Local energies of the spin-(½, 1) XYZ chain with single-ion anisotropy

Each cell n ∈ ℤ has spins aₙ and bₙ of lengths ½ and 1 (ħ = 1), and

H = Σₙ [−aˣₙbˣₙ − bˣₙaˣₙ₊₁ − 0.75 (aʸₙbʸₙ + bʸₙaʸₙ₊₁) − 0.4 (aᶻₙbᶻₙ + bᶻₙaᶻₙ₊₁) + 0.5 (bᶻₙ)²].

Bound the ground-state energy per cell, e, by Barta's inequality with Jastrow functions.

Bounds are rounded outwards (lower ones down, upper ones and ⟨H⟩ up), but values after ≈ are rounded to the nearest. Gaps come from the printed bounds.

No off-diagonal element in the z basis is positive. The ground state is then nonnegative, so for any ψ > 0, e is an average of the local energy Hψ/ψ per cell over configurations, and at least its minimum. For spins of length s and z component m, put ψ = φ Π √binomial(2s, s + m). A step from m to m ± 1 then contributes s ∓ m in place of a square root. A pattern lists the sites in the order a₁, b₁, a₂, … and repeats. In patterns, +, 0 and − are m = 1, 0 and −1.

For φ = 1 the local energy is −0.15 on ↑+, −1 on ↑0, −0.85 on ↑−, −0.575 on ↑+↑0 and −0.925 on ↑0↑−, and a search of all patterns finds nothing lower than −1.

For φ = Πₙ u^((bᶻₙ)²), lowering aᶻₙ and lowering bᶻₙ multiplies φ by u^(−2bᶻₙ + 1); lowering aᶻₙ and raising bᶻₙ, by u^(2bᶻₙ + 1); lowering bᶻₙ and lowering aᶻₙ₊₁, by u^(−2bᶻₙ + 1); lowering bᶻₙ and raising aᶻₙ₊₁, by u^(−2bᶻₙ + 1) (with the values before the move).

pattern | local energy | at u = 18/19
↑+ | 0.1 − 0.25u⁻¹ | −0.1639
↑0 | −u | −0.9474
↑− | 0.9 − 1.75u⁻¹ | −0.9472
↑+↑0 | 0.05 − 0.125u⁻¹ − 0.5u | −0.5556
↑0↑− | 0.45 − 0.875u⁻¹ − 0.5u | −0.9473

Each piece of the local energy depends on at most two consecutive spins, so a configuration is a path through overlapping words, and the lowest is a cycle. The table shows a few, including the lowest from a search of them all, the pattern ↑0, so e ≥ −18/19 ≈ −0.9474.

For φ = Πₙ u^(2 (aᶻₙbᶻₙ + bᶻₙaᶻₙ₊₁)) v^((bᶻₙ)²), lowering aᶻₙ and lowering bᶻₙ multiplies φ by u^(−2bᶻₙ₋₁ − 2bᶻₙ − 2aᶻₙ₊₁ + 1) v^(−2bᶻₙ + 1); lowering aᶻₙ and raising bᶻₙ, by u^(−2bᶻₙ₋₁ − 2bᶻₙ + 2aᶻₙ₊₁ − 1) v^(2bᶻₙ + 1); lowering bᶻₙ and lowering aᶻₙ₊₁, by u^(−2aᶻₙ − 2bᶻₙ − 2bᶻₙ₊₁ + 1) v^(−2bᶻₙ + 1); lowering bᶻₙ and raising aᶻₙ₊₁, by u^(−2aᶻₙ + 2bᶻₙ + 2bᶻₙ₊₁ − 1) v^(−2bᶻₙ + 1).

pattern | local energy | at u = 14/15, v = 4/5
↑+ | 0.1 − 0.25u⁻⁴v⁻¹ | −0.3118
↑0 | −v | −0.8000
↑− | 0.9 − 1.75u⁴v⁻¹ | −0.7600
↑+↑0 | 0.05 − 0.125u⁻²v⁻¹ − 0.5u⁻²v | −0.5886
↑+↓− | 0.5 − 0.875u⁻²v⁻¹ − 0.125u²v⁻¹ | −0.8917
↑0↓0 | −0.875u⁻²v − 0.125u²v | −0.8907
↑0↓+↓0↑− | 0.45 − 0.4375v − 0.875u²v⁻¹ − 0.0625u⁴v | −0.8907

With words of four spins, the search finds no cycle below the pattern ↑+↓−, so e ≥ −0.8917.

For φ = Πₙ u^(2 (aᶻₙbᶻₙ + bᶻₙaᶻₙ₊₁)) v^(2 aᶻₙaᶻₙ₊₁) w^((bᶻₙ)²) t^(bᶻₙbᶻₙ₊₁), lowering aᶻₙ and lowering bᶻₙ multiplies φ by u^(−2bᶻₙ₋₁ − 2bᶻₙ − 2aᶻₙ₊₁ + 1) v^(−2aᶻₙ₋₁ − 2aᶻₙ₊₁) w^(−2bᶻₙ + 1) t^(−bᶻₙ₋₁ − bᶻₙ₊₁); lowering aᶻₙ and raising bᶻₙ, by u^(−2bᶻₙ₋₁ − 2bᶻₙ + 2aᶻₙ₊₁ − 1) v^(−2aᶻₙ₋₁ − 2aᶻₙ₊₁) w^(2bᶻₙ + 1) t^(bᶻₙ₋₁ + bᶻₙ₊₁); lowering bᶻₙ and lowering aᶻₙ₊₁, by u^(−2aᶻₙ − 2bᶻₙ − 2bᶻₙ₊₁ + 1) v^(−2aᶻₙ − 2aᶻₙ₊₂) w^(−2bᶻₙ + 1) t^(−bᶻₙ₋₁ − bᶻₙ₊₁); lowering bᶻₙ and raising aᶻₙ₊₁, by u^(−2aᶻₙ + 2bᶻₙ + 2bᶻₙ₊₁ − 1) v^(2aᶻₙ + 2aᶻₙ₊₂) w^(−2bᶻₙ + 1) t^(−bᶻₙ₋₁ − bᶻₙ₊₁).

pattern | local energy | at u = 22/25, v = 24/25, w = 16/21, t = 20/21
↑+ | 0.1 − 0.25u⁻⁴v⁻²w⁻¹t⁻² | −0.5546
↑0 | −v⁻²w | −0.8267
↑− | 0.9 − 1.75u⁴v⁻²w⁻¹t⁻² | −0.7478
↑+↑0 | 0.05 − 0.125u⁻²v⁻²w⁻¹ − 0.0625u⁻²v⁻²wt⁻² − 0.4375u⁻²v⁻²wt² | −0.6771
↑+↓− | 0.5 − 0.875u⁻²v²w⁻¹t² − 0.125u²v²w⁻¹t² | −0.8459
↑0↑− | 0.45 − 0.875u²v⁻²w⁻¹ − 0.4375u²v⁻²wt⁻² − 0.0625u²v⁻²wt² | −0.8601
↑0↓0 | −0.875u⁻²v²w − 0.125u²v²w | −0.8614
↑+↓−↓+ | 11/30 − (7/12)u⁻²w⁻¹ − (1/12)(u⁻²v²w⁻¹ + w⁻¹t²) | −0.8514

With words of six spins, the search finds no cycle below the pattern ↑0↓0, so e ≥ −0.8614.

A matrix-product state of bond dimension 32 gives e ≤ −0.8137. Each row below optimizes one factor for every product of z components of its type and of even degree. Distances count places in the order above. The factors printed above were simplified, so a row of the same type can do better. A gap is the distance to −0.8137 as a fraction of that bound's depth below the infinite-temperature energy of 1/3.

products | factors | e ≥ | gap | some lowest patterns | ⟨H⟩ in ψ | time
one site | 1 | −0.94732 | 12% | ↓+, ↓0 | −0.762 | 0.01 s
pairs, distance ≤ 1 | 3 | −0.891 | 6.7% | ↑+↓−, ↑0↓0, ↑−↓+ | −0.800 | 0.03 s
pairs, distance ≤ 2 | 5 | −0.860 | 4.0% | ↑+↓−, ↑0↑−, ↑0↓0 | −0.8098 | 0.03 s
pairs, distance ≤ 3 | 7 | −0.840 | 2.3% | ↑+↓−↓+, ↑0↑0↓0↓0, ↑0↓+↓0↑− | −0.8120 | 0.04 s
pairs, distance ≤ 4 | 9 | −0.834 | 1.8% | ↑+, ↑0↓0, ↑+↓−↑0↑0↓0↓+ | −0.8123 | 0.3 s
degree ≤ 4, distance ≤ 2 | 9 | −0.857 | 3.8% | ↑+↓−, ↑0↑−, ↑0↓0 | −0.8103 | 0.03 s
degree ≤ 4, distance ≤ 3 | 19 | −0.835 | 1.9% | ↑0↓0, ↑+↑+↓−↓−, ↑+↑−↓−↓+ | −0.8125 | 0.2 s

So local energies and that state give −0.834 ≤ e ≤ −0.8137. The lower bound comes from the optimized factors of the row “pairs, distance ≤ 4”, by a separate certificate that is not printed. For comparison, locally translation-invariant density matrices on six spins give e ≥ −0.8159 (0.4 s), a gap of 0.0022, which is 9.2 times narrower than the 0.0203 of local energies. Altogether, with those density matrices, −0.8159 ≤ e ≤ −0.8137.